The second heavy-hole miniband of a GaAs/AlGaAs superlattice with five layers in 10.5 nm

At zero in-plane momentum, a heavy hole's envelope u(z) has H = −(d/dz) p (d/dz) + V, with p = (38.1/m) meV nm² for a relative mass m. These model layers repeat without end:

layer | material | d (nm) | V (meV) | m
1 | Al0.2Ga0.8As | 1 | 100 | 0.37
2 | GaAs | 2.5 | 0 | 0.35
3 | Al0.1Ga0.9As | 2 | 50 | 0.36
4 | Al0.2Ga0.8As | 1.5 | 100 | 0.37
5 | GaAs | 3.5 | 0 | 0.35

Enclose miniband 2 for all Bloch vectors, in meV.

All bounds are rounded outwards (lower ones down, upper ones up). Widths, gaps and percentages come from the printed bounds.

A free (Neumann) cut lets u jump, so it can only lower the levels. A hard (Dirichlet) one forces u = 0, and can only raise them. Neither leaves any dependence on the Bloch vector. Cutting all five interfaces leaves boxes with levels V + p(jπ/d)², from j = 0 if free and j = 1 if hard. Here p ≈ 102.97, 108.857, 105.8, 102.97, 108.857 and pπ²/d² ≈ 1016, 171.9, 261.1, 451.7, 87.70. Rounded outwards, the free levels start 0, 0, 50 and the hard ones 88, 172, 312.

Cutting through the middles of layers 1 and 4 leaves two wells.

between layers | lowest free levels ≥ | lowest hard levels ≤
1 and 4 | 28.0, 89.7 | 51.0, 158.9
4 and 1 | 20.3, 92.7 | 49.4, 197.0

Sorted, these put miniband 2 in [28.0, 51.0] and miniband 3 above 89.7, which proves a gap between them.

Each level is certified by a count. A layer's solution with end values u and w gives ⟨H − E⟩ = a(u² + w²) − 2buw, where q = √(|E − V|/p), a = pq cot qd and b = pq/sin qd (hyperbolic if E < V). Adding these forms gives an exact Schur complement, a cyclic matrix in which neighbouring interfaces couple by −b (the last by +b if u is antiperiodic). So the levels below E number Σ ⌊qd/π⌋, over layers with E > V, plus that matrix's negative pivots (Wittrick–Williams).

By Floquet theory the bottom of miniband 2 is the second antiperiodic level. At E = 40.8, with p and q unrounded in the later columns:

layer | E − V | q | qd | a | b
1 | −59.2 | 0.7582 | 0.758 | 121.989 | 93.730
2 | 40.8 | 0.6122 | 1.531 | 2.685 | 66.698
3 | −9.2 | 0.2948 | 0.590 | 58.912 | 49.970
4 | −59.2 | 0.7582 | 1.137 | 95.975 | 55.813
5 | 40.8 | 0.6122 | 2.143 | −42.900 | 79.257

From the interface before layer 1, the diagonal is 79.089, 124.674, 61.597, 154.887, 53.075 and the corner entry 79.257. These rounded entries have pivots 79.1, 13.6, −266, 164, 0.53, of the same signs as the exact ones, so the count is 0 + 1 = 1 and the bottom is above 40.8.

The top of miniband 2 is the second periodic level. At E = 49.4:

layer | E − V | q | qd | a | b
1 | −50.6 | 0.7010 | 0.701 | 119.31 | 95.00
2 | 49.4 | 0.6737 | 1.684 | −8.35 | 73.81
3 | −0.6 | 0.0753 | 0.151 | 53.32 | 52.72
4 | −50.6 | 0.7010 | 1.051 | 92.26 | 57.46
5 | 49.4 | 0.6737 | 2.358 | −73.56 | 103.87

From the interface before layer 1, the diagonal is 45.75, 110.96, 44.97, 145.58, 18.70 and the corner entry −103.87. These rounded entries have pivots 45.8, −86.3, 108, 120, −1.7, of the same signs as the exact ones, so the count is 0 + 2 = 2 and the top is below 49.4.

Bisecting on the same count gives the levels for each choice of cut:

cut at | bottom ≥ | top ≤ | excess over the last row's width | time
every interface | 0 | 172 | 1928% | –
every barrier | 28.0 | 51.0 | 171% | 0.1 s
middle of layer 1 only | 29.5 | 50.7 | 150% | 38 ms on average
middle of layer 2 only | 32.9 | 87.4 | 543% | –
middle of layer 3 only | 38.2 | 57.0 | 122% | –
middle of layer 4 only | 40.72 | 50.20 | 12% | –
middle of layer 5 only | 31.4 | 91.2 | 605% | –
no cut | 40.84 | 49.32 | – | 33 ms

The free cut in layer 1 loses about 11 at the bottom. Adding γu² just after it and subtracting γu² just before it changes nothing in the uncut crystal, but makes the bound 39.50 at γ = 120, 40.84 at γ = 250 and 40.19 at γ = 500 meV nm. These γ are chosen from the uncut crystal's edge state, as about half, once and twice its p(du/dz)/u ≈ 249 there.

With no cut, the bottom is also at most 40.85 and the top at least 49.31, so the width lies in [8.46, 8.48]. Miniband 1 ends in [27.62, 27.63], so the gap below lies in [13.21, 13.23]. Miniband 3 starts in [91.38, 91.39], so the gap above lies in [42.06, 42.08].